An off-centre donor in a parabolic wire and a parallel magnetic field

The confinement has ω_x = 1 and ω_y = 1, and B = 1 lies along z. In effective atomic units and without spin, H = ½(p + A)² + ½(x − 1)² + ½y² − 1/r, with A = (−½y, ½x, 0). Enclose E, the lowest level with odd parity under z → −z, in the 3D continuum.

Bounds, including intermediate ones, are rounded outwards (lower ones down, upper ones up), and each ε up to which W ≥ 0 is proved is rounded down. Gaps and percentages come from the printed numbers.

Expanded, H = H₀ − 1/r with H₀ = ½p² + 0.625ρ² − x + ½L_z + 0.5, where ρ² = x² + y². Its normal modes have Ω⁴ − 3Ω² + 1 = 0, or Ω = 0.6180 and 1.618, and motion along z is free. So its spectrum in the sector starts at E₀ ≈ 1.118.

By the diamagnetic inequality in the half-space z > 0, 0.195(p + A)² − 1/r ≥ −0.125/0.39. The rest of H is at least 0.8384, so E ≥ 0.5178. Giving 0.17p² to the attraction puts its level n = 2 at −0.125/0.34. Then H₀ − 0.17p² has Ω⁴ − 2.15Ω² + 0.330625 = 0, or Ω = 0.40830 and 1.4083; and a classical minimum of −17/230, so it's at least 0.8343. Together, E ≥ 0.4666. From above, the trial function r e^(−λr) with nℓ, m = 2p, 0 has ⟨H⟩ = 0.5λ² − 0.5λ + 0.5 + 1.875/λ², and λ = 1.5 gives E ≤ 1.7084.

To prove E ≥ ε, show that H − ε has no negative eigenvalue. For a share t of the kinetic energy, write H − ε = [t(p² + λ²)/2 − 1/r] + W. The bracket is diagonal in the Sturmians, which are Coulomb functions with the common exponent λ and ⟨1/r⟩ = 1. Its entries are tλn − 1, with n = radial nodes + ℓ + 1, so only the first few are negative. If W ≥ 0, then W ≥ WP(PWP)⁻¹PW for any projector P (Aronszajn), and with P on a few Sturmians that leaves a finite matrix. For one function φ, with w = ⟨s, Wφ⟩ on each Sturmian s, the determinant changes sign, so that one negative eigenvalue is lifted, if ⟨φ, Wφ⟩ + Σw²/(tλn − 1) < 0. Sturmians left out of a table have w = 0.

Take t = 0.22, λ = 1.8 and ε = 0.59. Then H₀ − 0.11p² has Ω⁴ − 2.45Ω² + 0.525625 = 0, or Ω = 0.487421 and 1.48742; and a classical minimum of −11/290, so it's at least 0.94948. That is at least ε + tλ²/2 = 0.9464, so W ≥ 0. For the single Sturmian φ with nℓ, m = 2p, 0, which L_z annihilates,
  Wφ = [2.808/r − 1.71 + 0.625ρ² − x]φ.
The table has each operator's element between s and φ at λ = 1. By scaling, w is their sum with the weights −1.71/1.8 = −0.95, 0.625/1.8³ ≈ 0.107167 and −1/1.8² ≈ −0.308642, plus 2.808 for s = φ.
s (nℓ, m) | overlap | ρ² | x | w | tλn − 1 | w²/(tλn − 1)
2p, 0 | 2 | 6 | 0 | 1.551 | −0.208 | −11.57
3p, 0 | −1 | −9 | 0 | −0.01450 | 0.188 | 0.0011
3d, 1 | 0 | 0 | −3√2/2 | 0.6547 | 0.188 | 2.280
3d, −1 | 0 | 0 | 3√2/2 | −0.6547 | 0.188 | 2.280
4p, 0 | 0 | 9√10/5 | 0 | 0.6100 | 0.584 | 0.6372
4d, 1 | 0 | 0 | √3/2 | −0.2673 | 0.584 | 0.1223
4d, −1 | 0 | 0 | −√3/2 | 0.2673 | 0.584 | 0.1223
4f, 0 | 0 | −12√10/5 | 0 | −0.8133 | 0.584 | 1.133
5p, 0 | 0 | −3√5/5 | 0 | −0.1438 | 0.98 | 0.02110
5f, 0 | 0 | 6√5/5 | 0 | 0.2876 | 0.98 | 0.08440
The last column and ⟨φ, Wφ⟩ = 1.551 add up to −3.3 < 0. That lifts the bracket's only negative entry, so E ≥ 0.59.

Now P takes all Sturmians with n ≤ N. The upper bound is Rayleigh–Ritz's in the same shells, with its own λ, and both are checked in interval arithmetic.
N | functions | λ | t | lower | upper | gap/binding | seconds, given λ
2 | 1 | 1.9 | 0.2 | 0.60 | 1.71 | 4.3 | 0.03
3 | 4 | 2 | 0.16 | 0.67 | 1.26 | 2.3 | 0.04
4 | 10 | 2 | 0.15 | 0.70 | 1.13 | 1.7 | 0.03
6 | 35 | 2 | 0.124 | 0.779 | 0.96 | 0.71 | 0.07
8 | 84 | 2 | 0.11 | 0.808 | 0.899 | 0.36 | 0.09
11 | 220 | 2.5 | 0.072 | 0.839 | 0.872 | 0.13 | 0.3
15 | 560 | 2.5 | 0.068 | 0.8534 | 0.8628 | 0.037 | 2
With E₀ ≈ 1.11803, the binding energy obeys 0.2552 ≤ E₀ − E ≤ 0.2647, and relative gaps use its lower end. The earlier lower bounds fall short of the best upper one by 135% (diamagnetic inequality), 155% (shared kinetic energy) and 107% (one-function projection).

Keeping only the lowest angular momenta, at N = 11 and the same λ, with t searched afresh:
max ℓ | its weight in ψ at N = 15 (uncertified) | lower | upper
1 | 0.4535 | 0.57 | 1.60
2 | 0.2019 | 0.66 | 1.19
3 | 0.1436 | 0.73 | 1.08
4 | 0.0919 | 0.771 | 0.98
5 | 0.0434 | 0.788 | 0.942

At N = 11 and λ = 2.5, a small t leaves more Sturmians with tλn < 1, and a large t makes W ≥ 0 fail sooner:
t | 1/(tλ) | W ≥ 0 is proved up to ε = | lower
0.007 | 57.1 | 1.0913 | none found
0.02 | 20.0 | 1.0417 | none found
0.04 | 10.0 | 0.9651 | 0.58
0.072 | 5.56 | 0.8421 | 0.839
0.14 | 2.86 | 0.5781 | 0.578

The best Ritz function's moments (uncertified), with the first trial's in brackets, are ⟨1/r⟩ ≈ 0.416 (0.750), ⟨x²⟩ ≈ 1.29 (0.667), ⟨y²⟩ ≈ 0.437 (0.667), ⟨z²⟩ ≈ 7.96 (2.00), ⟨x⟩ ≈ 0.921 (0) and ⟨L_z⟩ ≈ −0.421 (0).

Other levels, bounded the same way:
sector | level | lower | upper | level − E ≥ | ≤
even in z | 1 | 0.31288 | 0.31292 | −0.54992 | −0.54048

Varying the offset, which leaves E₀ the same:
offset | binding at least | at most
0.1 | 0.3013 | 0.3079
0.6 | 0.2822 | 0.2918
1 | 0.2552 | 0.2647